Ising model on the ruby lattice, with J₁, J₂, J₄ and J₅

The infinite ruby lattice has sites (−1,−1), (2,−1), (1,1), (3,1), (−1,2), (1,3), repeated with periods (5,0) and (0,5), with metric R² = x² + xy + y². Each site has a spin σ = ±1, and H = Σ J σᵢσⱼ, counting each pair once, with couplings labelled by symmetry class.

class | R² | example | pairs per site
1 | 3 | (2,−1) to (1,1) | 1
2 | 4 | (1,1) to (3,1) | 1
4 | 9 | (−2,1) to (1,1) | 1
5 | 12 | (−1,−1) to (1,1) | 1/2

Bound the ground-state energy per site, E₀, for (J₁, J₂, J₄, J₅) = (2, −1, 2, 1), (10, 3, 7, 1), (3, 1, 1, −2), (6, −1, 7, −5) and (3, 2, −1, −1).

With spatial averages C = ⟨σᵢσⱼ⟩, the energy per site is E = J₁C₁ + J₂C₂ + J₄C₄ + (1/2)J₅C₅. An inequality that holds in every state of a small cluster can be averaged over all the cluster's symmetry images. That makes it a linear constraint on these moments in any configuration, periodic or not. Below, a, b, c, … are the values on a cluster's sites, in order, and brackets give the classes of their pairs. Each step adds a constraint that the last optimum violates, and minimizes E again. The steps were picked from a wider search, with the final certificate known.

For (2, −1, 2, 1), E = 2C₁ − C₂ + 2C₄ + (1/2)C₅. Term by term, E ≥ −11/2 at the moments (C₁, C₂, C₄, C₅) = (−1, 1, −1, −1).
On the triangle a (−2,1), b (1,1), c (−1,2) [ac, bc in class 1; ab in 4], ⟨(a+b+c)²⟩ = 3 + 4C₁ + 2C₄ ≥ 1, as the sum is odd, so L₁ = 1 + 2C₁ + C₄ ≥ 0. It was −2 at the last optimum; now linear programming gives E ≥ −7/2 at (0, 1, −1, −1).
On the equilateral triangle a (1,−2), b (−2,1), c (1,1) [all pairs in class 4], (a+b+c)² ≥ 1 gives L₂ = 1 + 3C₄ ≥ 0. It was −2; now E ≥ −17/6 at (−1/3, 1, −1/3, −1).
On (2,−1), (−2,1), (1,1) [ac in 1; bc in 4; ab in 5], (a+b+c)² ≥ 1 gives L₃ = 1 + C₁ + C₄ + C₅ ≥ 0. It was −2/3; now E ≥ −5/2 at (−1/3, 1, −1/3, −1/3).
On a (1,−2), b (2,−1), c (−2,1), d (1,1), e (−1,2) [ab, bd, ce, de in 1; ac, ad, be, cd in 4; ae, bc in 5], ⟨(a+b+c+d+e)²⟩ = 5 + 8C₁ + 8C₄ + 4C₅ ≥ 1, so L₄ = 1 + 2C₁ + 2C₄ + C₅ ≥ 0. It was −2/3; now E ≥ −13/6 at (−1/3, 1, −1/3, 1/3).
The certificate is E + 13/6 = (1/2)L₁ + (1/6)L₂ + (1/2)L₄ + (1 − C₂), in which no term is negative. From above, a search of periodic cells suggests σ = −1 only where 9x − y ≡ 1, 2, 3, 4, 6, 8, 17, 19 mod 20 (24-site cell). Per cell 16 of 24, 0 of 24, 16 of 24 and 4 of 12 pairs are antiparallel, which matches the optimum, so E₀ = −13/6.
Relative to the ordering energy (a uniformly random configuration’s energy minus this one’s), 13/6, the gap went 154%, 62%, 31%, 15%, 0, and dropping one constraint reopens it to 15% (L₁), 15% (L₂) or 15% (L₄). For general couplings the multipliers are (J₁ − J₅)/2 on L₁, (2J₄ − J₁ − J₅)/6 on L₂, J₅/2 on L₄ and −J₂ on (1 − C₂). Varying J₂ alone, the proof holds for J₂ ≤ 0. Above 0 the structure is beaten by σ = −1 only at (2,−1), (1,1), (3,1), with periods (5,0), (0,5) (6-site cell), with moments (−1/3, −1/3, −1/3, 1/3).

For (10, 3, 7, 1), E = 10C₁ + 3C₂ + 7C₄ + (1/2)C₅. With L₁ to L₄, E ≥ −17/2 at (−1/3, −1, −1/3, 1/3).
On (1,1), (3,1), (1,3) [all pairs in class 2], (a+b+c)² ≥ 1 gives L₅ = 1 + 3C₂ ≥ 0. It was −2; now E ≥ −13/2 at (−1/3, −1/3, −1/3, 1/3).
The certificate is E + 13/2 = (9/2)L₁ + (1/2)L₂ + (1/2)L₄ + L₅. Take σ = −1 only at (2,−1), (1,1), (3,1), with periods (5,0), (0,5) (6-site cell). Per cell 4 of 6, 4 of 6, 4 of 6 and 1 of 3 pairs are antiparallel, which matches the optimum, so E₀ = −13/2.
Relative to the ordering energy, 13/2, the gap went 31%, 0, and dropping one constraint reopens it to 62% (L₁), 15% (L₂), 5.1% (L₄) or 31% (L₅). As C₅ = 1/3 − L₁ − (1/3)L₂ + L₄, any configuration within ε of E₀ has 1/3 − (2/3)ε ≤ C₅ ≤ 1/3 + 2ε.

For (3, 1, 1, −2), E = 3C₁ + C₂ + C₄ − C₅. With L₁ to L₅, E ≥ −10/3 at (−1, −1/3, 1, 1).
On the sites of L₃, (a−b+c)² ≥ 1 gives L₆ = 1 + C₁ − C₄ − C₅ ≥ 0. It was −2; now E ≥ −8/3 at (−1/3, −1/3, −1/3, 1).
The certificate is E + 8/3 = (4/3)L₁ + (1/3)L₅ + (1/3)L₆ + (2/3)(1 − C₅). Take σ = +1 only where x ≡ 2, 3 mod 5 (6-site cell). Per cell 4 of 6, 4 of 6, 4 of 6 and 0 of 3 pairs are antiparallel, which matches the optimum, so E₀ = −8/3.
Relative to the ordering energy, 8/3, the gap went 25%, 0, and dropping one constraint reopens it to 17% (L₁), 25% (L₅) or 25% (L₆). For general couplings the multipliers are (J₁ + J₄)/3 on L₁, J₂/3 on L₅, (J₁ − 2J₄)/3 on L₆ and (4J₄ − 2J₁ − 3J₅)/6 on (1 − C₅). Varying J₄ alone, the proof holds for 0 ≤ J₄ ≤ 3/2. Below 0 the structure is beaten by σ = −1 only where y ≡ 1, 4, 7, 8 mod 10 (12-site cell), with moments (−1, −1/3, 1, −1).

For (6, −1, 7, −5), E = 6C₁ − C₂ + 7C₄ − (5/2)C₅. With L₁ to L₆, E ≥ −47/6 at (−1/3, 1, −1/3, 1).
The certificate is E + 47/6 = 3L₁ + (4/3)L₂ + (1 − C₂) + (5/2)(1 − C₅). Take σ = −1 only where y ≡ 0 mod 2 (12-site cell). Per cell 8 of 12, 0 of 12, 8 of 12 and 0 of 6 pairs are antiparallel, which matches the optimum, so E₀ = −47/6.
Relative to the ordering energy, 47/6, dropping one constraint reopens the gap to 9.9% (L₁) or 34% (L₂). The simpler choice of σ = +1 only where x ≡ 2, 3 mod 5 (6-site cell) has moments (−1/3, −1/3, −1/3, 1), so the certificate's nonzero term is 1 − C₂ = 4/3, and it lies 4/3 above the lower bound.

For (3, 2, −1, −1), E = 3C₁ + 2C₂ − C₄ − (1/2)C₅. With L₁ to L₆, E ≥ −25/6 at (−1, −1/3, 1, −1).
The certificate is E + 25/6 = (2/3)L₅ + (1/2)L₆ + (5/2)(1 + C₁) + (1/2)(1 − C₄). Take σ = −1 only where y ≡ 1, 4, 7, 8 mod 10 (12-site cell). Per cell 12 of 12, 8 of 12, 0 of 12 and 6 of 6 pairs are antiparallel, which matches the optimum, so E₀ = −25/6.
Relative to the ordering energy, 25/6, dropping one constraint reopens the gap to 32% (L₅) or 24% (L₆). As C₅ = −1 − L₆ + (1 + C₁) + (1 − C₄), and C₅ ≥ −1 always, any configuration within ε of E₀ has −1 ≤ C₅ ≤ −1 + 2ε.

The searches whose results were kept took 0.4 s.